Particular solutions in a convex hexagon

The vertices are A(3, 0), B(8, 4), C(7, 6), D(4, 7), E(1, 4) and F(0, 1), anticlockwise. Enclose the lowest eigenvalues of the continuum −∇² with hard walls.

Bounds are rounded outwards (lower ones down, upper ones up), and the relative error ε is rounded up.

In polar coordinates about a corner, with θ = 0 on the next side and continuous across the polygon, write [ν] = J_ν(0.818r) sin νθ. If ν is a multiple of 180°/angle, this vanishes on both adjacent sides. The sum u of the terms below solves −∇²u = 0.818²u exactly, and is fitted to be small on the walls. Every fit starts from an accurate finite-element estimate of the level.

corner | angle | terms | r, θ at (4, 3.5) | value there
A | 122.91° | 1.63[1.465] − 5.81[2.929] + 5.11[4.394] | 3.640, 35.4° | −1.016
B | 102.09° | −0.65[1.763] + 9.85[3.526] | 4.031, 70.6° | −2.593
C | 135° | 2.11[4/3] + 3.55[8/3] − 1.41[4] | 3.905, 58.2° | 1.597
D | 116.57° | 0.49[1.544] − 3.71[3.088] + 3.57[4.633] | 3.500, 45.0° | −0.512
E | 153.43° | 2.72[1.173] + 0.1[2.346] + 4.1[3.519] | 3.041, 99.0° | 1.149
F | 90° | 7.03[2] + 3.82[4] | 4.717, 50.4° | 2.373

side | u at its midpoint, corner by corner | proved bound on its size along the side
AB | −0.6598 − 0.4026 − 1.3102 + 2.3831 = 0.0105 | 0.019
BC | 0.5487 + 1.0542 + 0.6157 − 2.2090 = 0.0096 | 0.013
CD | 0.041 + 1.500 + 1.241 − 2.774 = 0.008 | 0.025
DE | −2.025 + 0.675 + 1.378 − 0.021 = 0.007 | 0.022
EF | 2.5841 − 1.9196 − 0.6085 − 0.0542 = 0.0018 | 0.016
FA | −1.4905 − 0.2699 + 0.3395 + 1.4238 = 0.0029 | 0.014

On the disc of radius 2.1 about (4, 3.5), the angular mean of u is 0.998 J₀(0.818r), whose square integrates to 0.998²π×2.1²(J₀² + J₁²), with J₀ = 0.388 and J₁ = 0.579 at the rim. So ‖u‖ ≥ 2.58. Then ε = (wall maximum)√area/‖u‖ ≤ 0.025√32/2.58 ≤ 0.055, and Moler–Payne puts a level between 0.818²/(1 ± ε), in [0.634, 0.709]. It is λ₁, since finite elements prove λ₂ ≥ 1.23. Longer sums, with the wavenumber refitted, give:

terms | relative error ε | lower | upper | time
24 | 0.0031 | 0.6684 | 0.6727 | 0.3 s
32 | 4.4×10⁻⁵ | 0.670501 | 0.670561 | 0.2 s
40 | 2.9×10⁻⁶ | 0.6705294 | 0.6705334 | 0.4 s
48 | 2.9×10⁻⁷ | 0.67053123 | 0.67053163 | 0.4 s

With one corner left out and all 40 terms placed at the others, ε is 0.020 without E (ν = 1.173), 0.0094 without A (ν = 1.465), 0.0090 without C (ν = 4/3), 0.0068 without D (ν = 1.544), 0.0015 without B (ν = 1.763) and 1.4×10⁻⁵ without F (ν = 2).

Higher levels are enclosed in the same way, and numbered by finite-element bounds on their neighbours.

level | the one before ≤ | the next ≥ | ε, 48 terms | enclosure
2 | 0.671 | 2.02 | 2.3×10⁻⁶ | 1.2472247 to 1.2472306
3 | 1.25 | 2.18 | 6.7×10⁻⁶ | 2.048088 to 2.048116
4 | 2.05 | 2.77 | 2.1×10⁻⁶ | 2.2065822 to 2.2065915